Bottom of the lowest band, from local energies, in a rectangular lattice with plane group pm

A particle in the infinite continuum has H = −∇² + V, where

V = −C₁ − 0.8 C₂ − 1.5 C₃
C₁ = cos y
C₂ = cos x
C₃ = cos x sin y

The coordinates are the phases bᵢ·r of the cell's reciprocal basis, so ∇² = ∂x² + 0.5∂y², with energies in units of ħ²b₁²/2m. Reciprocal vectors G = (h, j) have integer entries, and |G|² = h² + 0.5j². Bound the least energy E₀, which is measured from V's mean.

Bounds are rounded outwards (lower ones down, upper ones up). Percentages come from the printed numbers.

Term by term V ≥ −(1×1 + 0.8×1 + 1.5×1) = −3.3, and subdividing the cell proves V ≥ v = −2.61. To improve on E₀ ≥ −2.61, write H = (∇ + ∇S)†·(∇ + ∇S) + ε, with S real and periodic. Here ε = V + ∇²S − |∇S|² is the local energy of exp(−S). The first term is nonnegative and annihilates exp(−S), so min ε ≤ E₀ ≤ max ε (Barta).

Build S from C₁, C₂ and C₃. Each symmetrized wave C below has −∇²C = tC, so its coefficient in ∇Cᵢ·∇Cⱼ is that in CᵢCⱼ times (tᵢ + tⱼ − t)/2.

wave | t | size at most
C₁ | 0.5 | 1
C₂ | 1 | 1
C₃ | 1.5 | 1
C₄ = sin y | 0.5 | 1
C₅ = cos x cos y | 1.5 | 1
C₆ = cos 2y | 2 | 1
C₇ = cos x sin 2y | 3 | 1
C₈ = cos 2x | 4 | 1
C₉ = cos 2x sin y | 4.5 | 1
C₁₀ = cos 2x cos 2y | 6 | 1

C₁² = 1/2 + (1/2) C₆, so |∇C₁|² = 1/4 − (1/4) C₆
C₁C₂ = C₅, so ∇C₁·∇C₂ = 0
C₁C₃ = (1/2) C₇, so ∇C₁·∇C₃ = −(1/4) C₇
C₂² = 1/2 + (1/2) C₈, so |∇C₂|² = 1/2 − (1/2) C₈
C₂C₃ = (1/2) C₄ + (1/2) C₉, so ∇C₂·∇C₃ = (1/2) C₄ − (1/2) C₉
C₃² = 1/4 − (1/4) C₆ + (1/4) C₈ − (1/4) C₁₀, so |∇C₃|² = 3/8 − (1/8) C₆ − (1/8) C₈ + (3/8) C₁₀

For S = s₁C₁ + s₂C₂ + s₃C₃, ε has mean −0.25 s₁² − 0.5 s₂² − 0.375 s₃², and its terms include C₁ times −1 − 0.5 s₁, C₂ times −0.8 − s₂ and C₃ times −1.5 − 1.5 s₃.

The coefficients −2, −0.8 and −1 would make ∇²S cancel V. Tuned for a term-by-term estimate, S = −0.15 C₁ − 0.71 C₃ gives
ε = −0.1946625 − 0.925 C₁ − 0.8 C₂ − 0.435 C₃ + 0.0686375 C₆ + 0.05325 C₇ + 0.0630125 C₈ − 0.1890375 C₁₀.
The waves add up to at most 2.534 in size, so E₀ ≥ −2.73, which is no better than v.

Tuned for the true minimum, S = −0.63 C₁ − 0.26 C₂ − 0.64 C₃ gives
ε = −0.286625 − 0.685 C₁ − 0.54 C₂ − 0.54 C₃ − 0.1664 C₄ + 0.150425 C₆ + 0.2016 C₇ + 0.085 C₈ + 0.1664 C₉ − 0.1536 C₁₀.
At (0, 0), ε ≈ −1.43, and subdivision proves −1.45 ≤ ε ≤ 1.5 everywhere.

Since min ε is concave in S, it can be maximized numerically, and then proved by subdivision. The listed waves join S in order of their terms' sizes in the last ε above. The shortfall is measured from the upper end of −1.12151 ≤ E₀ ≤ −1.12150, which Ritz's method and a Schur complement give in 481 fully symmetric functions (the ground state is positive, so it has that symmetry).

waves in S | rounded coefficients of C₁, C₂, C₃ | E₀ ≥ | relative shortfall | time
C₁, C₂ and C₃ | −0.63, −0.26, −0.65 | −1.45 | 29% | 36 ms
+ C₄, C₇ | −0.74, −0.53, −0.42 | −1.29 | 15% | 60 ms
+ C₆, C₉, C₁₀ | −0.79, −0.61, −0.52 | −1.216 | 8.4% | 66 ms
+ C₅, C₈ | −0.76, −0.54, −0.61 | −1.180 | 5.2% | 95 ms
+ 10 more from the previous row's ε | −0.85, −0.58, −0.72 | −1.150 | 2.5% | 0.2 s
+ 20 more from the previous row's ε | −0.89, −0.61, −0.77 | −1.1315 | 0.89% | 1.1 s

Second-order perturbation theory gives −1²×(1/2)/0.5 − 0.8²×(1/2)/1 − 1.5²×(1/4)/1.5 ≈ −1.695, which is provably too low, by about 51% of |E₀|.

Scale V by λ, and compare the first row's bound and relative shortfall with those of the Schur complement on the 6 functions of least t, which lowers λV among the rest to a floor proved afresh for each λ. Barta's bounds use the unrounded coefficients.

λ | E₀ at most | floor of λV | rounded coefficients in S | Barta | Schur
0.25 | −0.10003 | −0.651 | −0.30, −0.12, −0.23 | −0.206 (106%) | −0.10045 (0.42%)
1 | −1.12150 | −2.61 | −0.63, −0.26, −0.65 | −1.45 (29%) | −1.31 (17%)
4 | −7.22 | −10.5 | −1.3, −0.41, −1.6 | −7.74 (7.2%) | −10.06 (39%)
16 | −35.08 | −41.7 | −2.8, −0.60, −3.7 | −35.85 (2.2%) | −47.5 (35%)

Barta's bound is the higher only at λ = 4 and 16.